Building the Kantorovich potential of three electrons on 11 sites of a simple cubic lattice

A finite lattice model has three electrons, at most one per site. The sites are A (1,0,0), B (0,1,0), C (1,1,0), D (2,1,0), E (0,2,0), F (1,2,0), G (1,3,0), H (1,1,1), J (0,2,1), K (1,2,1), L (2,2,1). The softened Coulomb pair energy 120/(r + 2) is rounded to w = 40, 35, 32, 30, 28, 27, 24 at squared distances r² = 1, 2, 3, 4, 5, 6, 9. The mean occupations are ρ = A 0.15, B 0.25, C 0.35, D 0.25, E 0.25, F 0.4, G 0.2, H 0.35, J 0.25, K 0.35, L 0.2. A plan is a mixture of configurations (lists of occupied sites) with these means, and V is the least mean repulsion of any plan. No quantum state with these occupations has less.

The pair energies are
   B  C  D  E  F  G  H  J  K  L
A 35 40 35 28 30 24 35 27 28 27
B    40 30 40 35 28 35 35 32 27
C       40 35 40 30 40 32 35 32
D          28 35 28 35 27 32 35
E             40 35 32 40 35 28
F                40 35 35 40 35
G                   28 32 35 32
H                      35 40 35
J                         40 30
K                            40

Given any potential u on the sites, call a configuration's repulsion minus its sum of u its net energy. If c is the lowest of the 165 net energies, averaging gives V ≥ c + Σ u_i ρ_i. Start from the Hartree potential Σ_{j≠i} w_ij ρ_j, rounded: u = A 90, B 94, C 97, D 91, E 96, F 96, G 89, H 94, J 93, K 96, L 92. The lowest is AEL, with c = 83 − 90 − 96 − 92 = −195, so V ≥ −195 + 282.05 = 87.05.

If every lowest configuration has at most k electrons in a set S, but ρ(S) > k, raising u on S by δ gains δ(ρ(S) − k), until a fuller configuration ties. Each step scans many sets for an S with a large gain. It lists the configurations that are lowest, then one that ties with them soonest and its present net energy.
1. S = BCFHK has ρ = 1.7 but gets none from AEL. AEK has 1 there, at 91 − 90 − 96 − 96 = −191, so δ = 4. Now u = (90, 98, 101, 91, 96, 100, 89, 98, 93, 100, 92), c = −195, V ≥ 93.85.
2. S = CFHJK has ρ = 1.7 but gets at most 1 from AEK, AEL, BDK. AFK has 2 there, at 98 − 90 − 100 − 100 = −192, so δ = 3. Now u = (90, 98, 104, 91, 96, 103, 89, 101, 96, 103, 92), c = −198, V ≥ 95.95.
3. S = DEFGHJKL has ρ = 2.25 but gets at most 2 from AEK, AFK, BCK, BDK, CEK, CJL. DEK has 3 there, at 95 − 91 − 96 − 103 = −195, so δ = 3. Now u = (90, 98, 104, 94, 99, 106, 92, 104, 99, 106, 95), c = −204, V ≥ 96.7.
4. S = CDFG has ρ = 1.2 but gets at most 1 from AEK, AFK, BDK, CEK, CJL, DEK, FHJ. CFJ has 2 there, at 107 − 104 − 106 − 99 = −202, so δ = 2. Now u = (90, 98, 106, 96, 99, 108, 94, 104, 99, 106, 95), c = −206, V ≥ 97.1.
5. S = BEFGL has ρ = 1.3 but gets 1 from AFK, BDK, CEK, CFJ, CGH, CGK, CJL, DEK, DFJ, FHJ. BFH has 2 there, at 105 − 98 − 108 − 104 = −205, so δ = 1. Now u = (90, 99, 106, 96, 100, 109, 95, 104, 99, 106, 96), c = −207, V ≥ 97.4.

The lowest configurations can now be mixed into ρ, and such a plan attains the bound:
probability | configuration | repulsion | sum of u
0.2 | CEL | 35 + 32 + 28 = 95 | 302
0.15 | AFK | 30 + 28 + 40 = 98 | 305
0.15 | BDK | 30 + 32 + 32 = 94 | 301
0.15 | FHJ | 35 + 35 + 35 = 105 | 312
0.1 | BGH | 28 + 35 + 28 = 91 | 298
0.1 | CGH | 30 + 40 + 28 = 98 | 305
0.1 | DFJ | 35 + 27 + 35 = 97 | 304
0.05 | CEK | 35 + 35 + 35 = 105 | 312
Hence V = 0.2·95 + 0.15·98 + 0.15·94 + 0.15·105 + 0.1·91 + 0.1·98 + 0.1·97 + 0.05·105 = 97.4, which is 43.66 below the mean field, Σ_{i<j} w_ij ρ_i ρ_j ≈ 141.06. Relative to that 43.66, the gap was 24% initially, 8.1% after step 1, 1.6% after step 3 and 0.69% after step 4.

An error in the potential leaves the bound valid, at this price:
change | a lowest configuration | change in c | change in Σ u_i ρ_i | loss
u_F + 5 | AFK | −5 | 2 | 3
u_F − 5 | BDK | 0 | −2 | 2
u_H + 5 | BFH | −5 | 1.75 | 3.25
u_H − 5 | AFK | 0 | −1.75 | 1.75
u_B + 5 | BDK | −5 | 1.25 | 3.75
u_B − 5 | AFK | 0 | −1.25 | 1.25
u_E + 5 | CEK | −5 | 1.25 | 3.75
u_E − 5 | AFK | 0 | −1.25 | 1.25